A moment hierarchy for spins 1 on a polyhedron of 6 triangles, 6 quadrilaterals and 6 pentagons

All 20 sites have spin s = 1. H = Σ J Sᵢ·Sⱼ over 36 bonds:
J = 1 on the path 1–2–…–20, 1–8, 1–9, 2–8, 2–9, 2–18, 3–19, 4–20, 5–8, 6–14, 7–13, 9–12, 10–17, 11–16, 14–16, 14–20, 15–20, 16–20
It has 3.5×10⁹ states and 6 site symmetries. Enclose its ground-state energy E₀.

Bounds are rounded outwards (lower ones down, upper ones up). Gaps and percentages come from the printed bounds.

Luttinger–Tisza. As a matrix, J + diag(μ) ⪰ 0 for μ = 1.51 on {1,15}, 2.65 on {2,8,9,14,16,20}, 2.89 on {3,6,7,10,11,19} and 2.63 on {4,5,12,13,17,18}. Then H + ½Σ μSᵢ² is a sum of squares, and E₀ ≥ −½Σ μ s(s+1) = −½(2×1.51×2 + 6×2.65×2 + 6×2.89×2 + 6×2.63×2) ≥ −52.040. With s² instead, unentangled states have ⟨H⟩ ≥ −26.020.

Or split H into solvable pieces and their symmetry images, and add up the minima. S(A) sums the spins on the sites A:
  0.5 S(1,2,8,9)² ≥ 0; likewise S(14,15,16,20)²
  0.5 S₃·S(2,4,19) ≥ −0.5×1×(3 + 1) = −2 [6 images]
  0.5 S₄·S(3,5,20) ≥ −0.5×1×(3 + 1) = −2 [6 images]
  0.5 S₂·S(3,18) ≥ −0.5×1×(2 + 1) = −1.5; likewise S₈·S(5,7), S₉·S(10,12), S₁₄·S(6,13), S₁₆·S(11,17) and S₂₀·S(4,19)
Pairs in several pieces get their full J: 2×0.5 = 1 on 2–3, 2–18, 3–4, 3–19, 4–5 (and pairs equivalent by symmetry). Subtract the squares' s(s+1) terms, 4×2 = 8. So E₀ ≥ −6×2 − 6×2 − 6×1.5 − 8 = −41. Luttinger–Tisza's optimum would make 0.5 S₃·S(2,4,19) ≈ −2.89, below its minimum.

Singlets on 1–8, 2–18, 3–19, 4–20, 5–6, 7–13, 9–12, 10–17, 11–16, 14–15 give E₀ ≤ −10×2 = −20.

Matrix-product states of spin 0 keeping 10, 30, 100 and 300 multiplets (25 s) certify E₀ ≤ −32.825, −33.927, −34.300 and −34.340. From below, minimize ⟨H⟩ over moments that obey ⟨O†O⟩ ≥ 0 for O in a growing span of operators, and two commutator conditions that any ground state meets. Quadratics are Sᵢ·Sⱼ, Sᵢ×Sⱼ and the symmetric traceless tensors SᵢᵃSⱼᵇ (also with i = j). Gaps are relative to the best trial energy, −34.340:
  the identity and the 20 spins, which is Luttinger–Tisza with the best μ (37 moments, <0.1 s): E₀ ≥ −52.009, gap 51%
  + quadratics on the 36 bonds (481 moments, 0.2 s): E₀ ≥ −36.075, gap 5.1%
  + ⟨[H, Sᵢ·Sⱼ×Sₖ]⟩ = 0 on connected sites, where it needs no new moments (481 moments, 0.2 s): no gain at this precision
  + ⟨[O†, [H, O]]⟩ ≥ 0 on bonds (496 moments, 0.4 s): no gain at this precision
So −1.8038 ≤ E₀/20 ≤ −1.7170. Entanglement gains at least −26.02 + 34.34 = 8.32, and the enclosure's width, 1.735, is 21% of that.

The quadratics gain 15.934 in reaching −36.075. That bound falls to −38.713 (17% of the gain lost) without Sᵢ·Sⱼ, falls to −48.589 (79% of the gain lost) without Sᵢ×Sⱼ and barely changes without the tensors.

Uncertified mean ⟨Sᵢ·Sⱼ⟩ in the last relaxation (trial state in brackets), for 54 of the 190 pairs:
  distance 1: −0.797 (−0.819) on 6 pairs like 1–2, −1.279 (−1.269) on 6 pairs like 2–3, −0.210 (−0.016) on 6 pairs like 2–8, −1.293 (−1.306) on 6 pairs like 2–18, −1.237 (−1.210) on 6 pairs like 3–4, −1.303 (−1.279) on 3 pairs like 3–19, −1.088 (−0.926) on 3 pairs like 4–5
  distance 2: 0.713 (0.611) on 6 pairs like 1–3
  distance 3: −0.786 (−0.698) on 6 pairs like 1–4
  distance 4: 0.529 (0.500) on 6 pairs like 1–14
The pieces' gap of 19% arises as the trial state's unrounded correlations give 0.5 S(1,2,8,9)² ≈ 1.5 against 0, 0.5 S₃·S(2,4,19) ≈ −1.88 against −2, 0.5 S₄·S(3,5,20) ≈ −1.72 against −2 and 0.5 S₂·S(3,18) ≈ −1.29 against −1.5.

With ⟨H⟩ at most the trial energy, quadratics and commutators certify that in any ground state ⟨Sᵢ·Sⱼ⟩, averaged over the 6 pairs like 2–8, is in [−0.759, 0.646], which leaves its sign open. Likewise S(S+1) ≤ 36, so the total spin is at most 5.